When does a star of 2 + 10 relativistic bosons with masses 1 and 4 collapse?

In the 3D continuum, H = Σ √(pᵢ² + mᵢ²) − GΣ mᵢmⱼ/rᵢⱼ, with ħ = c = 1. The bosons are 2 of mass 1 (A) and 10 of mass 4 (B). Bound G*, the coupling beyond which H has no lower bound.

Final and intermediate bounds are rounded outwards (lower ones down, upper ones up), with each t rounded up. Gaps come from the printed bounds.

1. Sharing out the pairs. By Kato's inequality, √(p² + m²) ≥ |p| ≥ 2/(πr) about any point. Split each pair's attraction between its two ends, and call a particle's total its load. Then H ≥ 0 if G times every load is at most 2/π. In units of G, the strengths total 1 for AA, 720 for BB and 80 for AB.
Split evenly, each A carries (1 + 0.5·80)/2 = 20.5 and B carries (720 + 0.5·80)/10 = 76. So G* ≥ 2/(π·76) ≥ 0.00837.
If A takes all of AB, each A carries (1 + 80)/2 = 40.5 and B carries (720)/10 = 72. So G* ≥ 2/(π·72) ≥ 0.00884.

2. A collapsing state. √(p² + m²) ≤ |p| + m, and e^(−ar) has ⟨|p|⟩ = 8a/(3π). Clouds from e^(−ar) and e^(−br) have ⟨1/r₁₂⟩ = ab(a² + 3ab + b²)/(a + b)³, which is 5a/8 at a = b. Put A in a state so wide that only its rest mass counts and B in e^(−λr). The kinetic energy is at most the rest mass plus 80λ/(3π). The attraction is Gλ times 720·5·1/8 = 450. If that wins, ⟨H⟩ → −∞ as λ grows, so G* ≤ 80/(3π·450) ≤ 0.01887.

Result: 0.00884 ≤ G* ≤ 0.01887. Relative to the upper bound, 0.01887, the gaps are 55.6% (even split) and 53.2% (tuned split).

Below collapse, use √(p² + m²) ≥ t|p| + m√(1 − t²) with t ≥ πG·load/2, so that t|p| cancels each load. From above, ⟨√(p² + m²)⟩ ≤ √(⟨p²⟩ + m²). At G = 0.006, t = 0.382, 0.679 puts the lowest energy above 2·√(1 − 0.382²) + 40·√(1 − 0.679²) ≥ 31.21. Step 2's state at λ = 1.1 puts it below 2 + 10·√(1.1² + 4²) − 0.006·1.1·450 ≤ 40.52, against the rest mass 42.

Second case. The bosons are 2 of mass 2 (A) and 10 of mass 3 (B).

1. Sharing out the pairs. In units of G, the strengths total 4 for AA, 405 for BB and 120 for AB.
Split evenly, each A carries (4 + 0.5·120)/2 = 32 and B carries (405 + 0.5·120)/10 = 46.5. So G* ≥ 2/(π·46.5) ≥ 0.01369.
If A takes 0.7 of AB, each A carries (4 + 0.7·120)/2 = 44 and B carries (405 + 0.3·120)/10 = 44.1. So G* ≥ 2/(π·44.1) ≥ 0.01443.

2. A collapsing state. Put A in e^(−2λr) and B in e^(−3λr). The kinetic energy is at most the rest mass plus 272λ/(3π). The attraction is Gλ times 4·5·2/8 + 405·5·3/8 + 120·2·3·(2² + 3·2·3 + 3²)/5³ ≥ 942.93. If that wins, ⟨H⟩ → −∞ as λ grows, so G* ≤ 272/(3π·942.93) ≤ 0.03061.

Result: 0.01443 ≤ G* ≤ 0.03061. Relative to the upper bound, 0.03061, the gaps are 55.3% (even split) and 52.9% (tuned split).

At G = 0.01, t = 0.692, 0.693 puts the lowest energy above 4·√(1 − 0.692²) + 30·√(1 − 0.693²) ≥ 24.51. Step 2's state at λ = 0.29 puts it below 2·√(0.58² + 2²) + 10·√(0.87² + 3²) − 0.01·0.29·942.93 ≤ 32.67, against the rest mass 34.

Third case. The bosons are 2 of mass 3 (A) and 10 of mass 10 (B).

1. Sharing out the pairs. In units of G, the strengths total 9 for AA, 4500 for BB and 600 for AB.
Split evenly, each A carries (9 + 0.5·600)/2 = 154.5 and B carries (4500 + 0.5·600)/10 = 480. So G* ≥ 2/(π·480) ≥ 0.001326.
If A takes all of AB, each A carries (9 + 600)/2 = 304.5 and B carries (4500)/10 = 450. So G* ≥ 2/(π·450) ≥ 0.001414.

2. A collapsing state. Put A in a state so wide that only its rest mass counts and B in e^(−λr). The kinetic energy is at most the rest mass plus 80λ/(3π). The attraction is Gλ times 4500·5·1/8 = 2812.5. If that wins, ⟨H⟩ → −∞ as λ grows, so G* ≤ 80/(3π·2812.5) ≤ 0.003019.

Result: 0.001414 ≤ G* ≤ 0.003019. Relative to the upper bound, 0.003019, the gaps are 56.1% (even split) and 53.2% (tuned split).

At G = 0.001, t = 0.479, 0.707 puts the lowest energy above 6·√(1 − 0.479²) + 100·√(1 − 0.707²) ≥ 75.98. Step 2's state at λ = 2.9 puts it below 2·3 + 10·√(2.9² + 10²) − 0.001·2.9·2812.5 ≤ 101.97, against the rest mass 106.